Barta's bound for the XY model on a 12-site fragment of the body-centred cubic lattice

For 12 spins 1/2, H = Σ (SᵢˣSⱼˣ + SᵢʸSⱼʸ) over 21 bonds: 1–2, 1–3, 2–4, 2–5, 2–6, 3–5, 3–6, 4–7, 4–8, 5–7, 5–9, 6–7, 6–8, 6–9, 7–10, 7–11, 8–10, 8–11, 9–11, 10–12, 11–12. Bound the lowest energy E with total Sᶻ = 0, and the step from E to the lowest energy with Sᶻ = 1.

Bounds are rounded outwards (lower ones down, upper ones up) unless marked “about”, and the stars' minima are rounded down. Errors and the step's range come from the printed bounds.

Rotating the sublattice {1,4,5,6,10,11} by π about z (Marshall) makes every exchange element −1/2, so E ≥ min Hψ/ψ for any ψ > 0 on the 924 configurations with 6 spins down. If a counts antiparallel bonds, ψ = 1 has Hψ/ψ = −0.5a. As a is at most 21 and averages 21×2×6×6/(12×11) = 126/11, −10.5 ≤ E ≤ −5.727.

Take ψ = tᵃ with t = 1.12. Exchanging an antiparallel bond's spins adds −½t^(the change in a) to the diagonal energy. The worst configuration at each a:
a | configurations | down spins of the worst | Hψ/ψ
21 | 2 | {1,4,5,6,10,11} | −½(2t⁻³ + 2t⁻⁴ + 6t⁻⁵ + 6t⁻⁶ + 4t⁻⁷ + t⁻⁸) ≥ −5.677
18 | 4 | {2,3,7,8,9,10} | −½(t³ + t⁻² + 4t⁻³ + 2t⁻⁴ + 5t⁻⁵ + 4t⁻⁶ + t⁻⁷) ≥ −5.819
17 | 6 | {2,3,7,8,9,11} | −½(t⁴ + t⁻¹ + t⁻² + 3t⁻³ + 3t⁻⁴ + 4t⁻⁵ + 3t⁻⁶ + t⁻⁷) ≥ −5.774
16 | 22 | {2,3,4,9,10,11} | −½(2 + 4t⁻¹ + 6t⁻² + 4t⁻³) ≥ −6.601
15 | 38 | {2,3,4,5,10,11} | −½(t³ + t² + t + 1 + 3t⁻¹ + t⁻² + 3t⁻³ + 3t⁻⁴ + t⁻⁵) ≥ −6.433
14 | 52 | {2,3,5,8,10,11} | −½(4t + 2 + 6t⁻¹ + 2t⁻²) ≥ −6.716
13 | 112 | {1,4,6,7,9,10} | −½(2t³ + 3t + 1 + 6t⁻¹ + t⁻²) ≥ −6.663
12 | 178 | {1,4,5,7,9,10} | −½(t⁴ + t³ + t² + 5t + 1 + 2t⁻¹ + t⁻²) ≥ −6.708
11 | 216 | {1,2,6,8,9,10} | −½(t⁴ + 4t² + 6t) ≥ −6.656
10 | 164 | {1,3,6,8,9,10} | −½(t⁴ + 3t³ + 3t² + 3t) ≥ −6.456
9 | 86 | {1,3,6,8,9,11} | −½(t⁴ + 6t³ + 2t²) ≥ −6.256
8 | 32 | {2,4,6,7,8,10} | −½(3t⁴ + 3t³ + 2t²) ≥ −5.723
7 | 10 | {1,2,3,4,6,8} | −½(5t⁴ + 2t³) ≥ −5.339
5 | 2 | {1,2,3,5,6,9} | −½(4t⁵ + t⁴) ≥ −4.312
So E ≥ −6.716. Raising t worsens the row a = 12, and lowering it a = 14. Numerically, those values of a hold 21% and 9.8% of the true state's weight.

For comparison, a star of d bonds with Sᶻ = m has its lowest level at −Δ/4 − ½√((d+1)²/4 + (Δ² − 1)m²) if |m| ≤ (d − 1)/2, where Δ = 0 is the zz coupling. Its polarized states, at Δd/4, lie higher. H is the sum of the stars of 2, 3, 4 and 5 bonds around {1,4,5,6,10,11}, with the minima −½√(1.5² − 1×0.5²), −4/4, −½√(2.5² − 1×0.5²) and −6/4, so E ≥ −0.708 − 2×1 − 2×1.225 − 1.5 = −6.658.

The eigenvector certifies −6.05596 ≤ E ≤ −6.05595. Barta's and Rayleigh's bounds, each optimized, with parameters counted after symmetry and errors relative to that upper end:
  tᵃ (1 parameter): −6.715 (11%) and −5.979 (1.3%)
  a factor per bond (11 parameters): −6.462 (6.7%) and −6.017 (0.64%)
  + pairs at distance 2 (24 parameters): −6.208 (2.5%) and −6.0523 (0.060%)
  + all pairs (30 parameters, 0.1 s): −6.157 (1.7%) and −6.0540 (0.032%)
Rayleigh's best t is about 1.120, and at its unrounded value Barta's bound is about −6.716.

With 5 spins down, such functions give [−5.983, −5.8793]. So by them alone the step lies between −5.983 + 6.054 = 0.071 and −5.8793 + 6.157 = 0.2777. That sector's eigenvector certifies [−5.88087, −5.88086], and the two eigenvectors narrow the difference to [0.17508, 0.1751].